Delsarte–Yudin and Cohn–Woo three-point bounds for 64 particles on the sphere S¹³ with the Gaussian core exp(−1.5r²)

N = 64 classical particles lie on the unit sphere in ℝ¹⁴, and r is the chord between two. The energy E sums exp(−1.5r²) over all 2016 pairs, and E₀ is its minimum.

Bounds are rounded outwards (lower ones down, upper ones up). The percentages that pairs and triples leave or close come from the printed bounds.

With t = x·y = 1 − r²/2, a pair has f(t) = exp(3t − 3). The zonal polynomials of S¹³ are P₁ = t, P₂ = (14t² − 1)/13, P₃ = (16t³ − 3t)/13, P₄ = (96t⁴ − 32t² + 1)/65, … By the addition theorem, each structure factor S_k = 1 + (1/32) Σ_pairs P_k(t) is a sum of squares. For h = Σ c_k P_k,
E = 2048 c₀ − 32 h(1) + Σ_pairs (f − h) + 32 Σ_(k≥1) c_k S_k,
so E₀ ≥ 2048 c₀ − 32 h(1) if h ≤ f and c₁, c₂, … ≥ 0.

Where should h touch f? The uniform moments are ⟨t^j⟩ = 0, 1/14, 0, 3/224, … If S₁ to S_m vanished, a particle's 63 partners would have Σ t^j = 64⟨t^j⟩ − 1 = −1, 25/7, −1, −1/7, … up to j = m. Rule m, the Gauss or Radau quadrature for these sums, puts w partners at each root t of a polynomial. As f's derivatives are nonnegative, its Hermite interpolant there is an h ≤ f. Each has c_k ≥ 0, and proves E₀ ≥ 32 Σ w f. The last column is the rule's own 1 + Σ w P_(m+1)(t), which no real configuration can make negative. All entries are calculated from the unrounded t and w.
m | polynomial | t (w) | f(t) | lower bound | S_(m+1)
1 | 63t + 1 | −0.016 (63) | 0.04747 | 95.7 | −3.8
2 | (t + 1)(217t − 9) | −1 (3.47), 0.041 (59.53) | 0.002479, 0.05638 | 107.68 | −3.0
3 | 343t² + 91t − 18 | −0.397 (17.6), 0.132 (45.4) | 0.01511, 0.07399 | 115.999 | 0.88
At m = 4 the rule needs w = −2.0 at t = −1. Rule 3 has S₅ = 1.5, S₆ = 1.0, S₇ = 0.79, S₈ = 1.0, S₉ = 1.1, and nothing negative up to k = 16, so by duality those degrees add nothing.

For an explicit h of degree 3, round the nodes to −0.4, −0.4, 0.15, 0.15 (doubled where h is tangent). Calculated unrounded and shown to 6 decimals, f's divided differences are
order 0: 0.014996, 0.014996, 0.078082, 0.078082
order 1: 0.044987, 0.114702, 0.234245
order 2: 0.126755, 0.217351
order 3: 0.16472
h = 0.014996 + 0.044987(t + 0.4) + 0.126755(t + 0.4)² + 0.16472(t + 0.4)²(t − 0.15)
= 0.049318 + 0.15298t + 0.233823t² + 0.16472t³
= 0.066019 + 0.183865 P₁ + 0.217121 P₂ + 0.133835 P₃.
Here f − h = (t + 0.4)²(t − 0.15)² f⁽⁴⁾(ξ)/24 ≥ 0, h(1) = 0.60084 and E₀ ≥ 115.98.

Could real particles follow rule 3? Call its shells A, B. The polynomials ℓ_a = Σ ℓ_ak P_k that are 1 on shell a and 0 on the others are 0.2494 − 1.8888 P₁, 0.7506 + 1.8888 P₁. Sums of their products would be uniform averages, so a pair in shell c, at t, would carry 64 Σ ℓ_ak ℓ_bk P_k(t)/n_k − ℓ_a(1)δ_bc − ℓ_b(1)δ_ac triangles with the other sides a and b, where n_k = 1, 14 counts harmonics. The table uses the unrounded t and ℓ.
ab on c | Gram determinant | count
AA on A | 0.401 | 0.78
AB on A | 0.708 | 15.824
BB on A | 0.793 | 29.573
AA on B | 0.708 | 6.136
AB on B | 0.793 | 11.468
BB on B | 0.952 | 32.929
The counts aren't all integers. About one particle, each of its B partners would see others at azimuthal cosines −0.422 (×11.468), 0.117 (×32.929), so (from the unrounded values) their structure factors on S¹² would start 0, 0, 0.24, 1.02, 1.44, 0.96.

For three distinct particles x, y, z let u = x·y, v = x·z, p = y·z − uv and q = (1 − u²)(1 − v²). The zonal polynomials of the azimuths about x become Q₀ = 1, Q₁ = p, Q₂ = (13p² − q)/12, Q₃ = (5p³ − pq)/4, Q₄ = (85p⁴ − 30p²q + q²)/56, Q₅ = (323p⁵ − 170p³q + 15pq²)/168, … Averaged over triples, M_k[i, j] = 62⟨u^i v^j Q_k⟩ + ⟨u^(i+j) (1 − u²)^k⟩ is positive semidefinite, by the same addition theorem, and the Gram determinant requires q ≥ p². A semidefinite program adds this up to total degree D, and interval arithmetic verifies its bound.
D | moments | nearest shells t (w) with w > 0.06, uncertified | lower bound | seconds
6 | 22 | −0.4 (17.6), 0.13 (45.4) | no gain | 0.2
8 | 40 | −0.4 (17.6), 0.13 (45.4) | no gain | 0.3
10 | 66 | −0.4 (17.6), 0.13 (45.4) | no gain | 0.6
12 | 101 | −0.4 (17.6), 0.13 (45.4) | no gain | 1.7

The best of 1000 numerical descents has, numerically, the same distances around every particle. Its pairs lie at t = −3/7 (×448), −1/7 (×224), 1/7 (×1344), where f = 0.01376, 0.03243, 0.07643. Its verified energy gives 115.999 ≤ E₀ ≤ 116.149. Random positions average 137.57, so the correlation energy (the amount that the upper bound saves) is 21.42. Pairs alone leave 0.70% of the correlation energy. Triples close 0% of that at D = 6, 0% at D = 8, 0% at D = 10 and 0% at D = 12, leaving 0.70%.